Certifying the spin gap of a C₁₀H₁₀ dication with one triangle in the Pariser–Parr–Pople model

The neutral parent is C₁₀H₁₀, with the SMILES [CH2]C(=CC=C)C([CH2])=C1C=C1. Its 10 carbons, numbered in that order, have one π orbital each, and the 10 bonds are 1–2–3–4–5, 6–7, 8–9–10, 2–6, 6–8 and 8–10. The Hamiltonian is H = −t Σ hᵢⱼ + U Σ nᵢ↑nᵢ↓ + Σ Vᵢⱼ(nᵢ − 1)(nⱼ − 1), where hᵢⱼ = Σσ (c†ᵢσ cⱼσ + h.c.) hops along a bond. Here t = 2.4 eV and U = 11.26 eV. The geometry is idealized as flat, with bonds of 1.4 Å, regular rings, radial bonds from the rings and 120° angles in the chains; 6–2–3–4, 1–2–6–7, 2–3–4–5 and 2–6–8–9 are trans. The last sum has each pair of atoms once. At r Å apart, Vᵢⱼ is Ohno's form U/√(1 + (Ur/14.4)²) rounded to 0.01 eV, which at the shortest distances gives 7.59 eV at 1.40 Å, 5.25 eV at 2.425 Å and 4.81 eV at 2.705 Å.

For eight π electrons in this finite lattice model, E(S) is the lowest energy with total spin S. Which spin lies lowest, and by how much?

Bounds are rounded outwards (lower ones down, upper ones up). Gaps and percentages come from the rounded numbers.

The Hückel levels are −5.617, −4.392, −3.025, −1.694, 0, 1.167, 2.400 (twice), 3.646 and 5.115 eV, so eight free electrons close a shell below a gap of 1.694 eV. Atom by atom, the frontier orbitals are (0.46, 0.33, 0.15, −0.22, −0.31, −0.39, −0.55, −0.05, 0.18, 0.18) at −1.694 eV and (0.58, 0, −0.58, 0, 0.58, 0, 0, 0, 0, 0) at 0 eV. The table has the first four of the five possible spins.

S | multiplets | free electrons | E(S) ≤ (Lanczos vector)
0 | 13,860 | −29.46 | −22.001
1 | 20,790 | −27.76 | −20.306
2 | 8,250 | −23.57 | −17.261
3 | 1,155 | −16.78 | −11.723

The trial states suggest Δ = E(1) − E(0) ≈ 1.695 eV, but a positive lower bound on Δ needs a lower bound on E(1) above −22.001 eV. We minimize ⟨H⟩ over moments for which ⟨A†B⟩ is a positive semidefinite matrix, and verify the dual solution in interval arithmetic. The sector enters as ⟨A†Z⟩ = 0 for Z = Σnᵢ − 8 and the total Sᶻ − S and S⁺, which annihilate a multiplet's top state. Rung 0 draws A and B from 1, cᵢσ, nᵢ, nᵢ↑nᵢ↓, cᵢ↑cᵢ↓ and the spins Sᵢ, and each later rung adds a family, all together with adjoints, spin-rotated images and i ↔ j.

rung | added | moments | seconds | E(0) ≥ | E(1) ≥ | Δ ≥ | Δ ≤
0 | – | 335 and 615 | 0.6 | −27.725 | −25.980 | −3.979 | 7.419
1 | nᵢ↓cᵢ↑ on the 10 atoms | 470 and 885 | 0.9 | −25.162 | −23.785 | −1.784 | 4.856
2 | c†ᵢσ cⱼσ′ and cᵢσ cⱼσ′ on the 10 bonds | 1012 and 2341 | 11 | −22.778 | −21.218 | 0.783 | 2.472
3 | Sᶻᵢcⱼ↑ + S⁻ᵢcⱼ↓ on the 10 bonds | 1457 and 3237 | 21 | −22.571 | −21.018 | 0.983 | 2.265

Rung 2 is the first to prove Δ > 0, and the last bracket is 76% as wide as the expected gap. For the other spins, rung 1 without the condition on S⁺ gives E(S) ≥ −20.371 eV for all S ≥ 2. So the ground state is a singlet, and these bounds put every other spin at least 0.983 eV higher. The differences of each rung's two lower bounds, 1.377, 1.560 and 1.553 eV from rung 1 on, are only estimates. At rung 1, a rotation-invariant mixture with only ⟨S²⟩ ≥ 2 has 470 moments and gives E(1) ≥ −25.162 eV, a loss of 1.377 eV. Keeping Sᶻ = 1 but dropping the condition on S⁺ gives −23.785 eV, with no loss at these digits.

Some uncertified moments at rung 3, beside the trial states', are:

moment | S = 0, optimum | S = 0, trial | S = 1, optimum | S = 1, trial
⟨Sᶻ₁⟩ | 0.000 | 0.000 | 0.326 | 0.377
⟨Sᶻ₂⟩ | 0.000 | 0.000 | 0.054 | 0.073
⟨Sᶻ₃⟩ | 0.000 | 0.000 | 0.128 | 0.120
⟨Sᶻ₄⟩ | 0.000 | 0.000 | 0.077 | 0.093
⟨Sᶻ₅⟩ | 0.000 | 0.000 | 0.212 | 0.255
⟨Sᶻ₆⟩ | 0.000 | 0.000 | 0.030 | 0.002
⟨Sᶻ₇⟩ | 0.000 | 0.000 | 0.139 | 0.078
⟨Sᶻ₈⟩ | 0.000 | 0.000 | 0.011 | 0.001
⟨h₁₂⟩ | 1.420 | 1.499 | 0.975 | 0.842
⟨h₂₃⟩ | 1.002 | 0.970 | 1.066 | 1.170
⟨h₂₆⟩ | 0.728 | 0.614 | 0.937 | 0.836
⟨h₃₄⟩ | 1.241 | 1.255 | 1.150 | 1.132
⟨h₄₅⟩ | 1.379 | 1.397 | 1.143 | 1.117
⟨h₆₇⟩ | 1.524 | 1.594 | 1.315 | 1.469
⟨h₆₈⟩ | 0.810 | 0.781 | 0.775 | 0.727
⟨h₈₉⟩ | 1.174 | 1.184 | 1.187 | 1.216
electrons per orbital at −3.025 | 1.932 | 1.939 | 1.780 | 1.725
electrons per orbital at −1.694 | 1.842 | 1.867 | 1.160 | 1.212
electrons per orbital at 0.000 | 0.129 | 0.093 | 0.862 | 0.936
electrons per orbital at 1.167 | 0.069 | 0.066 | 0.181 | 0.095

For the plain Hubbard model on the same graph, in units of t, the first rungs give these lower bounds on Δ.

model | E(0) ≤ | E(1) ≤ | difference | rung 1 | rung 2
Hubbard, U = 1t | −10.796 | −10.251 | 0.545 | 0.415 | 0.476
Hubbard, U = 2t | −9.642 | −9.209 | 0.433 | 0.062 | 0.234
Hubbard, U = 4t | −8.069 | −7.778 | 0.291 | −0.500 | −0.164